Anisotropic chiral Rabi model: bounds on ⟨σz⟩

A doublet (σz = ±1, σ₊ = σ₋† = |↑⟩⟨↓|) couples to untruncated oscillators a and b. In units of a's quantum,
H = a†a + 1.25b†b + 0.25σz + 0.8(aσ₊ + a†σ₋) + 0.2(b†σ₊ + bσ₋).
Enclose ⟨σz⟩ in the lowest of the states that H connects to |0,0,↓⟩ (no quanta in a, none in b).

Bounds are rounded outwards (lower ones down, upper ones up), and pivots are rounded down. Widths come from the printed numbers.

aσ₊ annihilates |0,0,↓⟩, and b†σ₊ and a†σ₋ alternately generate |0,0,↓⟩, |0,1,↑⟩, |1,1,↓⟩, |1,2,↑⟩, |2,2,↓⟩, …. In this chain d(n) = ⟨n|H|n⟩ and β(n) = ⟨n−1|H|n⟩², counting sites from 0.
|j,j,↓⟩: d(2j) = j + 1.25j − 0.25 = 2.25j − 0.25, β(2j) = 0.64j.
|j,j+1,↑⟩: d(2j+1) = j + 1.25(j+1) + 0.25 = 2.25j + 1.5, β(2j+1) = 0.04(j+1).
Thus d = −0.25, 1.5, 2, 3.75, 4.25, 6, 6.5, 8.25, … and β = 0, 0.04, 0.64, 0.08, 1.28, 0.12, 1.92, 0.16, ….

The lowest state is a trial state for H + εσz, whose lowest level therefore obeys E(ε) ≤ E(0) + ε⟨σz⟩. So E(0) is needed from above, and E(±ε) from below. The state ψ = (100, −13, 5) has Σψ² = 10194 and Σdψ² = −2500 + 253.5 + 50 = −2196.5, and the links subtract 2(1300√0.04 + 65√0.64) ≥ 624, so ⟨H⟩ ≤ (−2196.5 − 624)/10194 ≤ −0.2766. Its own value of σz, (−10000 + 169 − 25)/10194 ≈ −0.967, is no bound.

For ε = 0.05, d(2j) = 2.25j − 0.3 and d(2j+1) = 2.25j + 1.55. For any weight q > 0, a link can lower the energy by at most qψ(n)² + (β/q)ψ(n−1)², by a completed square. So H ≥ diag R, with R(n) = d(n) − q(n) − β(n+1)/q(n+1) and q(0) = 0. The weights q(2j) = 1.6j and q(2j+1) = 1.6(j+1) give
R(2j) = 2.25j − 0.3 − 1.6j − 0.025 = 0.65j − 0.325,
R(2j+1) = 2.25j + 1.55 − 1.6(j+1) − 0.4 = 0.65j − 0.45.
Beyond site 3, R(n) ≥ R(5) = 0.85 ≥ x = −0.3253, so there the pivots of H − x, eliminated inwards by p(n) = d(n) − x − β(n+1)/p(n+1), are at least q(n). From q(4) = 3.2, rounding down:
p(3): 4.1253 − 1.28/3.2 → 3.7253
p(2): 2.2753 − 0.08/3.7253 → 2.2538
p(1): 1.8753 − 0.64/2.2538 → 1.5913
p(0): 0.0253 − 0.04/1.5913 → 0.0001
All are positive, so E(0.05) ≥ −0.3253.

For ε = −0.05, d(2j) = 2.25j − 0.2 and d(2j+1) = 2.25j + 1.45. The same q gives R(2j) = 0.65j − 0.225 and R(2j+1) = 0.65j − 0.55. Beyond site 3, R(n) ≥ R(5) = 0.75 ≥ x = −0.2288, and from q(4) = 3.2:
p(3): 3.9288 − 1.28/3.2 → 3.5288
p(2): 2.2788 − 0.08/3.5288 → 2.2561
p(1): 1.6788 − 0.64/2.2561 → 1.3951
p(0): 0.0288 − 0.04/1.3951 → 0.0001
So E(−0.05) ≥ −0.2288.

Hence ⟨σz⟩ ≥ (−0.3253 + 0.2766)/0.05 = −0.974 and ⟨σz⟩ ≤ (−0.2766 + 0.2288)/0.05 = −0.956. With more digits in the energies:
last site kept | ε | lower | upper | width/range of σz
1 | ±0.1 | −1.03 | −0.88 | 0.075
1 | ±0.01 | −1.61 | −0.31 | 0.65
1 | ±0.001 | −7.4 | 5.5 | 6.5
3 | ±0.1 | −0.9689 | −0.9595 | 0.0047
3 | ±0.01 | −0.9658 | −0.9638 | 0.0010
3 | ±0.001 | −0.9697 | −0.9598 | 0.0050
6 | ±0.1 | −0.9689 | −0.9596 | 0.0047
6 | ±0.01 | −0.96525 | −0.96433 | 4.6e-4
6 | ±0.001 | −0.964843 | −0.964752 | 4.6e-5

The curvature −E″(0) ≈ 0.091 adds about 0.091|ε| to the width at small ε, while errors in the energies are divided by |ε|. From the row with last site 6 and ε = ±0.001, −0.964843 ≤ ⟨σz⟩ ≤ −0.964752.